19 particles with the Riesz repulsion 1/r⁶ in a periodic 2D cell

19 identical classical particles lie in a periodic cell of area 19, which is a 1 : √3 rectangle. They and their images interact by v(r) = 1/r⁶. Enclose e₀, the least value of the energy per particle e.

Bounds, including those on the frustration, are rounded outwards (lower ones down, upper ones up). Gaps come from the printed bounds.

The edges are 3.312, 5.737, and the wave exp(2πik·x) with indices (n₁ n₂) has k² = q/32.909, where q = 3n₁² + n₂². Take Ewald's split v = s + w with s = ∫ exp(−τr²) τ² dτ/Γ(3) over τ > π, and let a hat denote the Fourier transform. Then e = b + ½ Σ s(r) + ½ Σ m ŵ(k). The first sum is over a particle's partners and images, averaged over particles, and the second over k ≠ 0, with m = |Σ exp(2πik·x)|²/361. The constant is b = [ŵ(0) − w(0)]/2 = 1.2919. Both sums are nonnegative, so e₀ ≥ 1.291.

A Bravais lattice fits if its reciprocal basis has integer indices with determinant ±19. The best found are:
basis | q | first three r (partners) | ½ Σ s | ½ Σ m ŵ | e, at most
(3 2) (2 −5) | 31, 37 | 0.971 (2), 1.06 (2), 1.257 (2) | 0.772 | 0.234 | 2.298
(1 5) (3 −4) | 28, 43 | 0.922 (2), 1.143 (2), 1.22 (2) | 0.95945 | 0.26270 | 2.515
(3 −1) (1 6) | 28, 39 | 0.922 (2), 1.089 (2), 1.361 (2) | 0.99525 | 0.27088 | 2.559
(2 −3) (3 5) | 21, 52 | 0.799 (2), 1.257 (2), 1.427 (2) | 2.64 | 0.48 | 4.42
The best of 304 numerical descents is lower by 0.059. A particle's nearest partners average 0.11 at 0.92, 0.42 at 0.95, 0.42 at 0.98, 0.42 at 1.00, 0.42 at 1.02 and 0.21 at 1.04, and its verified energy gives e₀ ≤ 2.239.

Following Delsarte and Yudin, move a function g(x) = Σ g_k cos(2πk·x)/19 from the first sum to the second. Both stay nonnegative if g lies below s summed over images and g_k ≥ −ŵ(k), and the bound rises by [g₀ − g(0)]/2. Linear programs find g, and Taylor bounds on boxes prove the inequality. Gaps are relative to the 0.947 between b and the upper bound. Unused waves have g_k = 0, so their ½ Σ m ŵ is dropped, which is listed for the best trial on the same scale. The relaxed (dual) optimum can give an unused wave an impossible m ≤ −0.002, and the first with k² < 5.5 is named.
q up to | waves | lower bound | gap | dropped | violated | seconds
9 | 16 | 1.411 | 87% | 23% | m(1 3) = −0.59 | 0.1
21 | 40 | 1.841 | 42% | 22% | m(3 0) = −0.13 | 0.3
36 | 66 | 1.959 | 30% | 4.1% | m(2 6) = −0.0065 | 0.3
73 | 128 | 2.084 | 16% | under 0.1% | m(5 0) = −0.19 | 0.4
109 | 196 | 2.102 | 14% | under 0.1% | m(2 10) = −0.14 | 0.7
163 | 298 | 2.103 | 14% | under 0.1% | m(4 11) = −0.11 | 0.4
So 2.103 ≤ e₀ ≤ 2.239.

Some waves of the best certificate, with m averaged over those related by symmetry (uncertified; 0 means zero within the solvers' tolerance):
indices | number | q | k | ŵ | ŵ + g_k | m, relaxed | m, trial
(0 1) | 2 | 1 | 0.174 | 6.50 | 11.6 | 0 | 6×10⁻⁵
(1 0) | 2 | 3 | 0.302 | 4.75 | 8.90 | 0 | 7×10⁻⁵
(0 2) | 2 | 4 | 0.349 | 4.10 | 7.79 | 0 | 6×10⁻⁵
(2 2) | 4 | 16 | 0.697 | 0.849 | 1.45 | 0 | 0.0045
(2 3) | 4 | 21 | 0.799 | 0.464 | 0.622 | 0 | 2×10⁻⁵
(0 5) | 2 | 25 | 0.872 | 0.290 | 0.362 | 0 | 0.0014
(3 0) | 2 | 27 | 0.906 | 0.230 | 0.0959 | 0 | 0.0091
(1 5) | 4 | 28 | 0.922 | 0.205 | 0.162 | 0 | 0.016
(2 4) | 4 | 28 | 0.922 | 0.205 | 0.136 | 0 | 0.045
(3 1) | 4 | 28 | 0.922 | 0.205 | 0.072 | 0 | 0.0044
(3 2) | 4 | 31 | 0.971 | 0.145 | 0.028 | 0 | 0.0023
(0 6) | 2 | 36 | 1.046 | 0.0826 | 0 | 0.53 | 0.42
(3 3) | 4 | 36 | 1.046 | 0.0826 | 0 | 0.72 | 0.66
(2 5) | 4 | 37 | 1.060 | 0.0738 | 0 | 0.11 | 0.11
(1 6) | 4 | 39 | 1.089 | 0.0591 | 0 | 0.032 | 0.047
(3 4) | 4 | 43 | 1.143 | 0.0379 | 0 | 0.16 | 0.080
(2 6) | 4 | 48 | 1.208 | 0.0219 | 0.032 | 0 | 0.014
(4 0) | 2 | 48 | 1.208 | 0.0219 | 0 | 0.15 | 0.053
(0 7) | 2 | 49 | 1.220 | 0.0196 | 0 | 0.36 | 0.22
(4 1) | 4 | 49 | 1.220 | 0.0196 | 0.00027 | 0 | 0.039
(1 7) | 4 | 52 | 1.257 | 0.0142 | 0.041 | 0 | 0.053
Over all waves, and from unrounded values, the trial's ½ Σ (ŵ + g_k) m is 49% of the gap, with 10% from (2 2), and its pairs' s − g is the rest.

The infinite triangular crystal has e = 2.071. This cell provably frustrates it, by between 0.032 and 0.17 per particle.